Temple's bound for an excited level of H₉⁸⁺ as a piece of the square lattice

Nuclei 1–9, each of charge 1, are fixed in the xy plane at (0,2), (1,2), (2,0), (2,1), (2,2), (2,3), (2,4), (3,2) and (4,2), in units of 2.5. An electron in ℝ³, at distances r₁, …, r₉ from them, has H = −½Δ − 1/r₁ − … − 1/r₉ in atomic units. We enclose the lowest level E that transforms like x²−y² under D₄h, about the centroid, from a trial function's mean ⟨H⟩ and variance σ².

Bounds are rounded outwards (lower ones down, upper ones up), and gaps come from the printed numbers. Each basis's ⟨H⟩ and Eckart's numerator are rounded up, and ρ and Eckart's denominator down.

The point group D₄h makes the sites within {1,3,7,9} and {2,4,6,8} equivalent. The distances, which the sums use unrounded, are
site | to 1,3,7,9 | to 2,4,6,8 | to 5 | others' charge/distance, summed
1 | 7.07 (×2), 10 | 2.5, 5.59 (×2), 7.5 | 5 | 1.47
2 | 2.5, 5.59 (×2), 7.5 | 3.54 (×2), 5 | 2.5 | 2.06
5 | 5 (×4) | 2.5 (×4) | – | 2.40

All trial functions below have E's symmetry. If ρ is at most the next level of that symmetry, then ⟨(H−E)(H−ρ)⟩ ≥ 0, so E ≥ ⟨H⟩ − σ²/(ρ − ⟨H⟩) once ⟨H⟩ < ρ. Birman–Schwinger with N Sturmian shells on each of the 9 sites and a bounded tail certifies these floors under the first three such levels:
N | lowest | second | third | time
2 | −6.73 | −6.72 | −5.07 | 20 ms
4 | −3.48 | −3.41 | −2.48 | 10 ms
6 | −2.70 | −2.44 | −1.73 | 20 ms
8 | −2.50 | −2.09 | −1.44 | 50 ms
12 | −2.42 | −1.93 | −1.30 | 0.2 s
18 | −2.401 | −1.892 | −1.272 | 3.3 s
So take ρ = −1.9.

As a first trial function u, add up
2e^(−0.8rᵢ²) + e^(−5rᵢ²) for i = 1,9, and its negative for i = 3,7;
4e^(−0.15rᵢ²) + 10e^(−0.8rᵢ²) + 5e^(−5rᵢ²) for i = 2,8, and its negative for i = 4,6.
With T = −½Δ and V = T − H, normalized u has ⟨T⟩ = 0.830, ⟨V⟩ = 3.204, ‖Tu‖² = 1.754, 2⟨Tu,Vu⟩ = 7.438 and ⟨V²⟩ = 11.664. So ⟨H⟩ is in [−2.375, −2.374] and σ² = ‖Hu‖² − ⟨H⟩² ≈ 1.754 − 7.438 + 11.664 − 5.636, from unrounded integrals, is at most 0.344, which gives E ≥ −2.375 − 0.344/0.474 ≥ −3.11.

Now give each site Gaussians with exponents 0.015×2.5ʲ, j = 0–32 for s, 0–16 for p, 0–7 for d and 2–5 for f, and keep their combinations of that symmetry; the interval integrals take 24 s. Temple uses the Ritz vector, and Lehmann's bound is Temple's maximized over the basis, which grows in j or in angular momentum, whichever gives the smaller σ². The split is the percentage of σ² within 0.1 of a site, from 0.1 to 1, and beyond 1 (uncertified).
basis | size | ⟨H⟩ | σ² ≤ | split | Temple | Lehmann | its gap/(−E)
s, j≤4 | 10 | −2.349 | 0.469 | 41/52/7 | −3.40 | −3.19 | 35%
s, j≤7 | 16 | −2.390 | 0.261 | 85/13/2 | −2.93 | −2.81 | 18%
s, j≤11 | 24 | −2.391 | 0.0594 | 81/8/11 | −2.52 | −2.50 | 4.6%
s, j≤16 | 34 | −2.3913 | 0.0165 | 31/31/38 | −2.425 | −2.421 | 1.2%
sp, j≤16 | 68 | −2.3940 | 0.0104 | 49/19/32 | −2.416 | −2.412 | 0.75%
spd, j≤16 | 108 | −2.39531 | 0.00490 | 99/<1/1 | −2.4053 | −2.4048 | 0.40%
spd, j≤21 | 118 | −2.39531 | 0.000546 | 91/4/5 | −2.3965 | −2.3964 | 0.046%
spd, j≤26 | 128 | −2.395319 | 9.76×10⁻⁵ | 53/20/27 | −2.39552 | −2.39550 | 0.0076%
spd, j≤32 | 140 | −2.3953195 | 5.09×10⁻⁵ | 9/39/52 | −2.395423 | −2.395400 | 0.0034%
spdf, j≤32 | 156 | −2.3953222 | 2.41×10⁻⁵ | 15/37/48 | −2.395371 | −2.395362 | 0.0017%
In the last row Temple's bound is 2.41×10⁻⁵/0.495 ≈ 4.9×10⁻⁵ under ⟨H⟩, and beats the Sturmian floor −2.401.

Raising the top exponent from 34925 to 3.4×10⁶ divides σ² by 9.0 and lifts Temple's bound by 0.0088, while the unrounded ⟨H⟩ moves by 5×10⁻⁹. A missing cusp costs variance in proportion to (charge × ψ)² at the site. The best ψ has |ψ| = 0.083 at {1,3,7,9}, |ψ| = 0.35 at {2,4,6,8} and |ψ| < 0.0001 at {5}, which, counting every site, predicts shares of 5%, 95% and <1%; within 0.1 of the sites, the row spd, j≤16 has 5%, 95% and <1%.

Leaving out some of the 156 functions moves the two unrounded bounds as follows:
left out | ⟨H⟩ rises by | Lehmann falls by
j>11 | 4.9×10⁻⁶ | 0.084
exponents up to 0.0375 | 3.5×10⁻⁸ | 9.0×10⁻⁸
p | 0.00024 | 0.0025
d | 0.0010 | 0.0062
f | 2.7×10⁻⁶ | 3.8×10⁻⁵
those on {1,3,7,9} | 0.0041 | 0.0027
those on {2,4,6,8} | 0.10 | 0.12
those on {5} | 2.4×10⁻⁵ | 0.00037

The second level's floor from N = 6, −2.44, is under E itself and can't serve as ρ. With ρ = −2.09 from N = 8, Temple's last gap would be 7.9×10⁻⁵ in place of 4.9×10⁻⁵. Lehmann's method with two levels under ρ = −1.28 gives E ≥ −2.395340. Its floor for the second level of this symmetry, with the second Ritz value, puts that level in [−1.882169, −1.882153], which is [0.513153, 0.513187] above E. By Eckart's inequality, at most (⟨H⟩ − E)/(ρ − E) ≤ 1.8×10⁻⁵/0.495 ≤ 3.7×10⁻⁵ of the last Ritz vector's squared norm lies outside the true state. Altogether −2.39534 ≤ E ≤ −2.3953222.